Proving Temple's hypothesis for ¹Σ⁺, ³Σ⁺ and ³Π in LiHe₂H⁶⁺ (line with spacings R, 2R/3 and R, R = 1.25 bohr)

Two electrons move in the continuum around fixed nuclei: Li, He(1), H and He(2) lie on a line in that order, with spacings R, 2R/3 and R, where R = 1.25. In atomic units Ĥ = h₁ + h₂ + 1/r₁₂, with h = −∇²/2 − 3/r_Li − 2/r_He(1) − 1/r_H − 2/r_He(2). Energies omit the nuclear repulsion, 2/0.8333 + 2/1.25 + 6/1.25 + 3/2.0833 + 4/2.0833 + 6/3.3333 ≈ 13.960. The point group is C∞v, of whose rotations about the z axis only multiples of 45° are used to sort the states. In each of the sectors ¹Σ⁺ (totally symmetric), ³Σ⁺ and ³Π (transforming like x), the levels are E₀ ≤ E₁ ≤ …, with each multiplet counted once. How much repulsion must a bound on E₁ keep for Temple's inequality to bound E₀?

Bounds are rounded outwards (lower ones and ρ down, upper ones up). Gaps and widths come from the printed numbers, and the gaps are rounded up.

For a normalized ψ of K symmetrized correlated Gaussians, λ = ⟨Ĥ⟩ is an upper bound and r = (Ĥ − λ)ψ is the residual. If λ < ρ ≤ E₁, then (Ĥ − E₀)(Ĥ − ρ) ≥ 0, which gives Temple's E₀ ≥ λ − ‖r‖²/(ρ − λ). Even with half its kinetic energy, h is certified to stay above −14.1. So with T the electrons' kinetic energy and any s > 0, Ĥ + c ≥ (T + s)/2 for c = 28.2 + s/2. Dividing the product by Ĥ + c discounts the residual's short wavelengths, and gives the weighted bound E₀ ≥ λ − μ(ρ + c)/(ρ − λ) for a certified μ ≥ 2⟨r|(T + s)⁻¹|r⟩. Both norms are rounded up far enough to cover the rounding of λ.

The states of h below −1.95 are counted by the eigenvalues above 1 of its Birman–Schwinger kernel. Expanding that in 1540 Sturmians, with a bound on the rest, shows that eigenvalue number 18 is at most 0.968, so there are only 17: 7×σ + 4×π + δ. Gaussian orbitals |i⟩ approximate those, and 5×σ + 3×π + δ more, marked °, allow for correlation. Bounds on their residuals prove h ≥ Σ eᵢ|i⟩⟨i| − 1.95(1 − P), where P projects on all 30. These are the main ones used below, with their radius about the centre of charge, their mean inverse distance from each kind of centre (which shows where they sit) and their e:

orbital | √⟨r²⟩ | ⟨1/r_Li⟩ | ⟨1/r_He(1)⟩ | ⟨1/r_H⟩ | ⟨1/r_He(2)⟩ | e
1σ | 1.34 | 2.62 | 1.09 | 0.59 | 0.33 | −7.366
2σ | 0.966 | 1.15 | 1.91 | 1.26 | 0.53 | −6.112
3σ | 1.77 | 0.45 | 0.75 | 0.99 | 1.75 | −4.787
1π | 1.47 | 0.76 | 0.88 | 0.69 | 0.41 | −3.736
4σ | 1.6 | 0.69 | 0.93 | 1.18 | 1.06 | −3.483
2π | 1.9 | 0.62 | 0.62 | 0.67 | 0.54 | −2.948
6σ | 2.4 | 0.75 | 0.62 | 0.47 | 0.39 | −2.647
3π | 2.4 | 0.49 | 0.57 | 0.54 | 0.53 | −2.276
4π | 2.7 | 0.45 | 0.46 | 0.43 | 0.38 | −2.031
8σ° | 2.0 | 0.67 | 1.01 | 1.07 | 0.77 | −1.658
5π° | 2.1 | 0.59 | 0.67 | 0.82 | 0.59 | −1.567
10σ° | 1.8 | 0.93 | 1.12 | 0.98 | 1.32 | −1.465
11σ° | 2.1 | 2.04 | 0.91 | 0.55 | 0.35 | −1.048

Without repulsion a configuration has its bare energy, the sum of its e. A state with an electron outside P is only known to lie above −7.366 − 1.95 = −9.316, a ceiling on every bound from these orbitals. Bazley's projection restores part of the repulsion: by Cauchy–Schwarz, 1/r₁₂ is at least the operator that is (Q r₁₂ Q)⁻¹ on a set Q of configurations and 0 elsewhere, so that replacement lowers every level. A bound is set either by an eigenvalue of the matrix inside Q or by something left outside. Q starts from the lowest two configurations. Each later step adds the lowest one outside if that holds the bound down, and otherwise the one that gains most at that step. The first few give a certificate: with their bare energies D on a diagonal and a rounded matrix M ≥ Q r₁₂ Q, completing squares in D + M⁻¹ − x leaves as many negative ones as there are eigenvalues below x. That is done with the exact M⁻¹ and shown rounded, without terms under 0.0005, and rounding M and x can leave it a little below the table's row for the same configurations. The conclusions use each table's last row, and not these short certificates. Each table also shows how far below λ the two bounds on E₀ fall with that ρ, rounded up.

¹Σ⁺ has 12·13/2 (σ⊗σ) + 7·8/2 (π⊗π) + 2·3/2 (δ⊗δ) = 109 configurations. With K = 256 (52 s), λ = −13.379781, ‖r‖² = 0.439, s = 5, c = 30.7 and μ = 1.31×10⁻⁵.

added to Q | its bare energy | ρ set by | ρ | ρ − λ | Temple gap | weighted gap
nothing |  | 1σ 2σ | −13.478 | −0.098219 | no bound | no bound
(1σ)² | −7.366 − 7.366 = −14.732 | 1σ 2σ | −13.478 | −0.098219 | no bound | no bound
1σ 2σ | −7.366 − 6.112 = −13.478 | Q's matrix | −12.517 | 0.862781 | 0.509 | 0.000277
1σ 3σ | −7.366 − 4.787 = −12.153 | Q's matrix | −12.493 | 0.886781 | 0.496 | 0.000269
1σ 4σ | −7.366 − 3.483 = −10.849 | Q's matrix | −12.475 | 0.904781 | 0.486 | 0.000264
1σ 11σ° | −7.366 − 1.048 = −8.414 | Q's matrix | −12.462 | 0.917781 | 0.479 | 0.000261
1σ 6σ | −7.366 − 2.647 = −10.013 | Q's matrix | −12.448 | 0.931781 | 0.472 | 0.000257
all 109 |  | Q's matrix | −12.367 | 1.012781 | 0.434 | 0.000238

In this order it takes two configurations to lift ρ above λ. For the first three, with x = −12.494:

rows of M | rows of M⁻¹, to four decimals | diagonal of D + M⁻¹ − x
0.877  −0.262  0.030 | 1.2217  0.2760  0.0284 | −1.0163
−0.262  1.202  −0.410 | 0.2760  0.9398  0.1397 | −0.0442
0.030  −0.410  2.698 | 0.0284  0.1397  0.3916 | 0.7326

The quadratic form is about −1.016(v₁ − 0.272v₂ − 0.028v₃)² + 0.733(v₃ + 0.201v₂)² + 0.0011v₂². Outside Q nothing is below (2σ)² at −12.224, so E₁ ≥ −12.494, against the table's −12.493.

³Σ⁺ has 12·11/2 (σ⊗σ) + 7·6/2 (π⊗π) + 2·1/2 (δ⊗δ) = 88 configurations. With K = 256 (50 s), λ = −12.777534, ‖r‖² = 0.438, s = 5, c = 30.7 and μ = 1.56×10⁻⁵.

added to Q | its bare energy | ρ set by | ρ | ρ − λ | Temple gap | weighted gap
nothing |  | 1σ 3σ | −12.153 | 0.624534 | 0.702 | 0.000464
1σ 2σ | −7.366 − 6.112 = −13.478 | 1σ 3σ | −12.153 | 0.624534 | 0.702 | 0.000464
1σ 3σ | −7.366 − 4.787 = −12.153 | Q's matrix | −11.771 | 1.006534 | 0.436 | 0.000294
1σ 4σ | −7.366 − 3.483 = −10.849 | Q's matrix | −11.751 | 1.026534 | 0.427 | 0.000288
2σ 3σ | −6.112 − 4.787 = −10.899 | Q's matrix | −11.746 | 1.031534 | 0.425 | 0.000287
1σ 8σ° | −7.366 − 1.658 = −9.024 | Q's matrix | −11.745 | 1.032534 | 0.425 | 0.000287
2σ 10σ° | −6.112 − 1.465 = −7.577 | Q's matrix | −11.745 | 1.032534 | 0.425 | 0.000287
all 88 |  | Q's matrix | −11.736 | 1.041534 | 0.421 | 0.000285

Dropping the repulsion already gives ρ > λ. For the first three, with x = −11.752:

rows of M | rows of M⁻¹, to four decimals | diagonal of D + M⁻¹ − x
1.582  −0.330  −0.145 | 0.6583  0.0951  0.0697 | −1.0677
−0.330  2.723  −0.599 | 0.0951  0.4045  0.1172 | 0.0035
−0.145  −0.599  2.186 | 0.0697  0.1172  0.4942 | 1.3972

The quadratic form is about 1.397(v₃ + 0.050v₁ + 0.084v₂)² − 1.071(v₁ − 0.083v₂)² + 0.0012v₂². Outside Q nothing is below 2σ 3σ at −10.899, so E₁ ≥ −11.752, against the table's −11.751.

³Π has 12·7 (σ⊗π) + 7·2 (π⊗δ) = 98 configurations. With K = 256 (74 s), λ = −10.43253, ‖r‖² = 0.334, s = 10, c = 33.2 and μ = 5.02×10⁻⁵. This ψ also reaches ³Φ, which Bazley's bound puts above −9.316.

added to Q | its bare energy | ρ set by | ρ | ρ − λ | Temple gap | weighted gap
nothing |  | 1σ 2π | −10.314 | 0.11853 | 2.82 | 0.00970
1σ 1π | −7.366 − 3.736 = −11.102 | 1σ 2π | −10.314 | 0.11853 | 2.82 | 0.00970
1σ 2π | −7.366 − 2.948 = −10.314 | 2σ 1π | −9.848 | 0.58453 | 0.572 | 0.00201
2σ 1π | −6.112 − 3.736 = −9.848 | Q's matrix | −9.826 | 0.60653 | 0.551 | 0.00194
1σ 5π° | −7.366 − 1.567 = −8.933 | Q's matrix | −9.817 | 0.61553 | 0.543 | 0.00191
1σ 3π | −7.366 − 2.276 = −9.642 | Q's matrix | −9.811 | 0.62153 | 0.538 | 0.00189
1σ 4π | −7.366 − 2.031 = −9.397 | Q's matrix | −9.806 | 0.62653 | 0.534 | 0.00188
all 98 |  | Q's matrix | −9.782 | 0.65053 | 0.514 | 0.00181

Dropping the repulsion already gives ρ > λ. For the first three, with x = −9.827:

rows of M | rows of M⁻¹, to four decimals | diagonal of D + M⁻¹ − x
1.653  −0.358  0.032 | 0.6271  0.1020  −0.0026 | −0.6479
−0.358  2.197  −0.155 | 0.1020  0.4748  0.0430 | −0.0122
0.032  −0.155  1.636 | −0.0026  0.0430  0.6154 | 0.5944

The quadratic form is about −0.648(v₁ − 0.157v₂ + 0.004v₃)² + 0.594(v₃ + 0.072v₂)² + 0.0008v₂². Outside Q nothing is below 1σ 3π at −9.642, so E₁ ≥ −9.827, against the table's −9.826.

Below, E₀ is enclosed by λ and the smallest gap. Separate Ritz calculations bound E₁ from above. The width of E₀'s enclosure is given relative to the ionization energy (the ion's ground energy, from a separate trial function, less this level's upper bound: −7.362 + 13.379 = 6.017 for ¹Σ⁺, −7.362 + 12.777 = 5.415 for ³Σ⁺, −7.362 + 10.432 = 3.070 for ³Π).

sector | leading configurations of E₀ → E₁ (uncertified) | E₀ | width | E₁ | E₁ − E₀
¹Σ⁺ | (1σ)² (85%) → 1σ 2σ (72%) | [−13.380019, −13.379781] | 0.0040% | [−12.367, −12.272] | [1.012, 1.109]
³Σ⁺ | 1σ 2σ (98%) → 1σ 3σ (97%) | [−12.777819, −12.777534] | 0.0053% | [−11.736, −11.725] | [1.041, 1.053]
³Π | 1σ 1π (95%) → 1σ 2π (90%) | [−10.43434, −10.43253] | 0.059% | [−9.782, −9.760] | [0.650, 0.675]

The lowest triplet is ³Σ⁺, as the same methods give ³Π ≥ −10.43434 and at least −9.316 in every other sector.